Counting the bound states of a sech-type well in three-dimensional hyperbolic space

A particle in three-dimensional hyperbolic space of curvature −1 has H = −∇² + V with V = −6 sech²r − 4 sech⁴r (ħ²/2m = 1), where r is the distance from a fixed point. How many levels E₀ < E₁ < … lie below the continuum among radial states? Also enclose the highest of them.

All levels below are those among radial states. Here ∇²ψ = ψ″ + 2ψ′ coth r, with weight sinh²r. Put y = sech²r ∈ (0, 1], so that y′ = −2y tanh r, tanh²r = 1 − y and V = −6y − 4y². The continuum starts at 1, which is also the min–max value of any level that doesn't exist.

The Pöschl–Teller potential V₀ = −12y has levels eₙ = 1 − (2 − 2n)² for n < 1, and a continuum from 1. Since
  V − V₀ = 6y − 4y² = y(6 − 4y) ≥ 0
min–max gives E₁ ≥ 1. So there is at most one level among radial states.

The state ψ = (sech r)^a has ⟨yⁿ⁺¹⟩/⟨yⁿ⟩ = 2(a + n − 1)/(2a + 2n + 1), and kinetic energy 3a²/(2a + 1). So ⟨H⟩ = 3a²/(2a + 1) − 12(a − 1)/(2a + 1) − 16a(a − 1)/((2a + 1)(2a + 3)), which has a minimum near a = 2.67, and a = 5/2 gives E₀ ≤ 25/8 − 3 − 5/4 = −9/8 = −1.125. That is below 1, so the count among radial states is exactly one.

For real W(r), integrating ‖ψ′ + Wψ‖² by parts gives H = A†A + U, with A = d/dr + W and U = V + div W − W², where div W = W′ + 2W coth r. As A†A ≥ 0, E₀ ≥ inf U, and a number lies under U if the difference can be written with no negative term. With W = a tanh r, U = 2a − a² + (a² + a − 6)y − 4y², and inf U is largest near a = 2.70. For W = (8/3) tanh r,
  div W = 16/3 + 8y/3 and W² = 64/9 − 64y/9
  U = −16/9 + 34y/9 − 4y²
  U + 2 = 2/9 + 34y/9 − 4y² = (1 − y)(2/9 + 4y) ≥ 0
so E₀ ≥ −2.

So −2.000 ≤ E₀ ≤ −1.125, a gap of 41% of its binding energy (2.14). Numerically (uncertified) E₀ ≈ −1.1422. On the same scale the lower bound misses it by 40%, and the upper by 0.80%.